An image state above a dielectric film

A film of thickness d = 5 and permittivity 1.5 lies on a metal, so v = 0.05/z + 0.24Σ (−0.2)ⁿ⁻¹/(z + 5n) over n ≥ 1. In atomic units H = −½ d²/dz² + V on the continuum z > 0, with a hard wall at 0 and V = −v. Enclose E, the lowest level.

Bounds are rounded outwards (lower ones down, upper ones up), and coefficients so as to raise the parabola. Gaps and percentages come from the printed numbers.

Near 0, v ≈ 0.05/z + 0.04376, and far out v ≈ 0.25/z − (5/6)/z². Since V ≥ −0.25/z, the Coulomb level with no nodes, n = 1, gives E ≥ −0.25²/(2·1²) = −1/32. V is concave in z², so it lies below the parabola −0.0216 + 0.0000368z² that touches at z = 13. Its frequency is ω = √0.0000736, so E ≤ −0.0216 + 1.5ω ≤ −0.00873.

The positive function ψ = z (z + 5.1)^(0.561) exp(−0.161z) has
  Hψ/ψ = V − 0.0129605 + 0.051/z + 0.200321/(z + 5.1) + 0.1231395/(z + 5.1)².
Interval arithmetic shows that this exceeds −0.0131 everywhere, so by Barta's theorem E does too.
Some values, each from the unrounded v:
z | z·v | V | parabola | Hψ/ψ
0.3 | 0.0624 | −0.208 | −0.0216 | −0.00948
1 | 0.0862 | −0.0862 | −0.0216 | −0.0120
3 | 0.130 | −0.0434 | −0.0213 | −0.0128
6 | 0.165 | −0.0275 | −0.0203 | −0.0130
9 | 0.185 | −0.0205 | −0.0186 | −0.0130
10 | 0.189 | −0.0189 | −0.0179 | −0.0130
20 | 0.215 | −0.0107 | −0.00688 | −0.0130
30 | 0.225 | −0.00750 | 0.0115 | −0.0130
60 | 0.237 | −0.00395 | 0.111 | −0.0130

Temple's E ≥ ⟨H⟩ − variance/(ρ − ⟨H⟩) needs a floor ρ under all but one level. Counting nodes in a staircase below V gives ρ = −0.00482. The trial φ = z (1 + 0.13z)exp(−0.18z) has Hφ = z (0.0241 − 0.002106z)exp(−0.18z) + (V + 0.05/z)φ, so ⟨H⟩ ≈ 0.0076826 − 0.0206293 = −0.0129467, the first term being kinetic, with variance 2.48e-7. Subtracting 2.48e-7/0.00813 gives E ≥ −0.01298.

Lehmann's and Ritz's bounds from z (1 + (α − 0.05)z)exp(−αz), with a geometric sequence of α chosen afresh in each row. The moments (uncertified) are Ritz's, and the variance is that of the mixture with the highest Temple bound. Gaps are relative to the binding at the best upper bound.
functions | first α | ratio | ⟨z⟩ | ⟨v⟩ | variance | lower | upper | gap/binding | seconds, given the α
1 | 0.18 | – | 11.4 | 0.0206 | 2.5e-7 | −0.012978 | −0.012946 | 0.0025 | 0.01
2 | 0.17 | 1.5 | 11.6 | 0.0206 | 1.6e-8 | −0.0129536 | −0.0129520 | 1.2e-4 | 0.01
3 | 0.17 | 1.5 | 11.6 | 0.0205 | 5.0e-10 | −0.012952261 | −0.012952201 | 4.6e-6 | 0.02
5 | 0.08 | 1.5 | 11.6 | 0.0205 | 5.6e-10 | −0.012952229 | −0.012952201 | 2.2e-6 | 0.02
8 | 0.1 | 1.3 | 11.6 | 0.0205 | 1.9e-13 | −0.012952213146 | −0.012952213130 | 1.2e-9 | 0.03

So −0.012952213146 ≤ E ≤ −0.012952213130. Half of the variance comes from z < 2.5 with one function, and from z < 27 with 8. Relative to the binding energy, the earlier lower bounds fall short of the best upper one by 141% (Coulomb) and 1.1% (Barta). The state is bound by about 352 meV, 0.61 nm above the wall on average.

Varying d:
d | parabola | lower | upper
1.75 | −0.01125 | −0.018861 | −0.018860
3.5 | −0.00968 | −0.014917 | −0.014916
5 | −0.00873 | −0.012953 | −0.012952
7 | −0.00781 | −0.011208 | −0.011207
14 | −0.00589 | −0.008077 | −0.008076